One electron on the bare nuclei of C₂H₄S (SMILES C=CS)

The 7 nuclei of C₂H₄S are fixed by this idealized Z-matrix, in bohr and degrees:
C1
C2 C1 2.55
S3 C2 3.25 C1 122
H4 C1 2.05 C2 122 S3 0
H5 C1 2.05 C2 121 S3 180
H6 C2 2.05 C1 120 H4 180
H7 S3 2.55 C2 99 C1 180
One nonrelativistic electron in ℝ³ has H = −½Δ − Σ Zᵢ/rᵢ in atomic units. We enclose the deepest levels of this ion, C₂H₄S³¹⁺.

Bounds are rounded outwards (lower ones down, upper ones up). Percentages come from the printed numbers.

Near a nucleus Z, the other 6 attract by Φ + U₁ + U₂ + …, where the multipole Uₗ has the angular mean square (Mₗrˡ)²/(2l+1), so M₁ is the field. Its 1s level should be near e = −Z²/2 − Φ. Distances are shown rounded, but all sums use them unrounded.
S3: Φ = 6/5.08 + 6/3.25 + 1/5.45 + 1/6.98 + 1/4.58 + 1/2.55 ≈ 3.963, so e ≈ −131.963. The fields, 0.57 from C2, 0.23 from C1, 0.15 from H7, 0.048 from H6 and 2 more, combine to M₁ = 0.841; M₂ = 0.207 and M₃ = 0.070.

Cutting space into disjoint balls and their exterior, with Neumann conditions, lowers every level. For a nucleus alone in a ball of radius d, the slopes of hydrogen's regular s and p solutions at Zd give floors, in units of Z²: S (d = 1) has its first two levels above −0.501×256 and −0.126×256; C (d = 0.8) has no level under −0.509×36; H (d = 0.6) has no level under −2.557. In S3's ball the others attract by at most Σ Z/(distance − 1) ≈ 6/4.08 + 6/2.25 + 1/4.45 + 1/5.98 + 1/3.58 + 1/1.55, which rounds up to 5.5. The exterior's potential is harmonic, so it is lowest on some ball's surface. For each ball, here are that attraction, the floors under its first two levels, and the floor under the potential on its surface.
ball | others | first | second | surface
C1 | 9.3 | −27.7 | – | −16.8
C2 | 11.7 | −30.1 | – | −19.2
S3 | 5.5 | −133.8 | −37.8 | −21.5
H7 (the worst H) | 11.3 | −13.9 | – | −13.0
So at most one level lies under ρ = −37.8, set by S3's second level, and the ground energy is at least −133.8, against −512 for the united atom. The balls tried give no ρ a full hartree above the 1s levels of C, so those aren't enclosed.

With that count, Temple's lower bound lies about σ²/(−37.8 − e) under the energy of a trial function with variance σ². A plain 1s has σ² ≈ M₁²/Z² + 9M₂²/2Z⁴ + 45M₃²/Z⁶. The factor 1 + Σ Uₗ(1/(lZ²) + r/((l+1)Z)), over l ≤ L, cancels those multipoles and gains about 9M₁²/4Z⁴ + 15M₂²/2Z⁶ + 525M₃²/8Z⁸.
S3: σ² ≈ 0.841²/256 + 0.207²/14564 + 0.070²/372827 ≈ 0.0028, and with every remainder bounded it is at most 0.0028, costing 0.0028/94.2 = 3.0×10⁻⁵. Polarizing gains 2.4×10⁻⁵ + 1.9×10⁻⁸ + 7.5×10⁻¹¹, and leaves σ² ≤ 3.1×10⁻⁶, 1.9×10⁻⁸, 4.4×10⁻⁹ for L = 1, 2, 3.

Temple's and Ritz's bounds take 90 ms of interval arithmetic. The table has the level's enclosure without polarization, its widths before rounding as L grows, and the best enclosure.
level | near | L=0 | widths at L=1, 2, 3 | best | width/Φ
1 | S3 | [−131.963143, −131.963113] | 3×10⁻⁸, 2×10⁻¹⁰, 5×10⁻¹¹ | [−131.963137810, −131.963137809] | 3×10⁻⁸%

To more digits S3's e is in [−131.9631135, −131.9631134], so level 1 lies between 2.43×10⁻⁵ and 2.45×10⁻⁵ below it. The balls' −133.8 was 1.4% too low.